How much charge puts SH¹⁶⁺'s 1sσ level at −1250/9?

An electron in ℝ³ has H = −½Δ − λ(16/r_A + 1/r_B) in atomic units, with A and B fixed 0.3 apart. 1sσ is the lowest level with axial angular momentum 0. We enclose the coupling λ at which its energy is −1250/9.

Bounds are rounded outwards (lower ones down, upper ones up), and the denominator ⟨P·WP⟩ is rounded down. Gaps come from the printed bounds.

Put ξ = (r_A+r_B)/0.3, η = (r_B−r_A)/0.3 and ψ = e^(−2.5ξ)P(ξ,η). Times 2r_Ar_B, the equation becomes LP = λWP, with W = 5.1ξ + 4.5η ≥ 0.6 and
LP = −(ξ²−1)(P_ξξ − 5P_ξ) − 2ξ(P_ξ − 2.5P) − (1−η²)(P_ηη − 6.25P) + 2ηP_η.
L is symmetric for the weight e^(−5ξ), under which ξ and η are independent, with ⟨ξ⟩ = 6/5, ⟨ξ²⟩ = 37/25, ⟨η²⟩ = 1/3, ⟨η⁴⟩ = 1/5, ⟨η⁶⟩ = 1/7, ⟨η⁸⟩ = 1/9, ⟨η¹⁰⟩ = 1/11 and ⟨η¹²⟩ = 1/13.

λ is the lowest eigenvalue of this problem, and Temple's bound needs a floor ρ under the second. The values of 1/λ are the eigenvalues of the attraction relative to −½Δ + 1250/9. For one charge Z they are (3/50)Z times 1 (once), 1/2, 1/3, …, from hydrogen's levels at m = 0. By Weyl's inequality, the sum's second is at most A's second plus B's first. So 1/λ₂ ≤ (24/25)(1/2) + (3/50)(1), and ρ = 50/27 will do. Adding the two top ones already gives λ ≥ 50/51.

L acts as
L(1) = 6.25 + 5ξ − 6.25η²,
L(η) = 8.25η + 5ξη − 6.25η³,
L(η²) = −2 + 12.25η² + 5ξη² − 6.25η⁴,
L(η³) = −6η + 18.25η³ + 5ξη³ − 6.25η⁵,
L(η⁴) = −12η² + 26.25η⁴ + 5ξη⁴ − 6.25η⁶,
so P = 1 + 3η + 4η² + 3η³ + η⁴ has LP = −1.75 + 5ξ + 6.75η + 15ξη + 30.75η² + 20ξη² + 36η³ + 15ξη³ + 1.25η⁴ + 5ξη⁴ − 18.75η⁵ − 6.25η⁶ and WP = 5.1ξ + 4.5η + 15.3ξη + 13.5η² + 20.4ξη² + 18η³ + 15.3ξη³ + 13.5η⁴ + 5.1ξη⁴ + 4.5η⁵.
Then ⟨P·LP⟩/⟨P·WP⟩ ≈ 163.655/158.692, the mean, is between 1.0312 and 1.0313, so λ ≤ 1.0313. The residual f = LP − 1.03WP is
−1.75 − 0.253ξ + 2.115η − 0.759ξη + 16.845η² − 1.012ξη² + 17.46η³ − 0.759ξη³ − 12.655η⁴ − 0.253ξη⁴ − 23.385η⁵ − 6.25η⁶.
Averaged over η, f² is about 7.683 − 2.622ξ + 1.050ξ², and its exact coefficients give ⟨f²⟩ ≤ 6.10. The variance is at most ⟨f²/W⟩/⟨P·WP⟩, and W ≥ 0.6 puts that under 6.10/(0.6×158.692) ≤ 0.0641. Temple's bound, mean − variance/(ρ − mean), is λ ≥ 1.0312 − 0.0641/(50/27 − 1.0313) ≥ 0.953, still short of 50/51.

Goerisch's device recovers what W ≥ 0.6 wastes: for any polynomial w, ⟨f²/W⟩ ≤ 2⟨fw⟩ − ⟨Ww²⟩ + ⟨(f−Ww)²⟩/0.6. From 10.2 at w = 0, the best w of degrees (0,1) in ξ and η gives 9.63 (λ ≥ 0.9572), (1,2) gives 8.01 (λ ≥ 0.9696), (1,4) gives 0.987 (λ ≥ 1.0236), (2,6) gives 0.763 (λ ≥ 1.0253) and (4,8) gives 0.760 (λ ≥ 1.0253).

At w = 0, dropping any term but the 1 from 1 + 3η + 4η² + 3η³ + η⁴ leaves only λ ≤ 1.16 without 3η, only λ ≤ 1.22 without 4η², only λ ≤ 1.09 without 3η³ and [0.80, 1.04] without η⁴.

Lehmann's method maximizes Temple's bound over all P of given degrees in ξ and η, still with ρ = 50/27. The small w has the same degrees as P, and the large w, which the gap refers to, one more in ξ and two more in η. Each row raises whichever degree turns out to help more.
degrees | λ ≥ (small w) | λ ≥ (large w) | λ ≤ | gap/λ | time
(0,0) | none | none | 1.662 | – | 1 ms
(0,1) | none | 0.888 | 1.185 | 29% | 2 ms
(0,2) | 0.901 | 1.005 | 1.060 | 5.3% | 3 ms
(0,3) | 1.0054 | 1.0226 | 1.0327 | 0.98% | 4 ms
(0,4) | 1.0239 | 1.0274 | 1.0291 | 0.17% | 6 ms
(0,5) | 1.02776 | 1.02855 | 1.02876 | 0.020% | 8 ms
(0,6) | 1.028206 | 1.028685 | 1.028736 | 0.0050% | 10 ms
(1,6) | 1.0286801 | 1.0287048 | 1.0287148 | 0.00097% | 30 ms
(1,7) | 1.0287009 | 1.0287124 | 1.0287141 | 0.00017% | 40 ms

By scaling, charges 16 and 1 at the distance 0.3λ have the energy (−1250/9)/λ². By the virial theorem, distance times energy falls as they part, so SH¹⁶⁺ at 0.3 has 1sσ above (−1250/9)/1.028712 ≥ −135.1.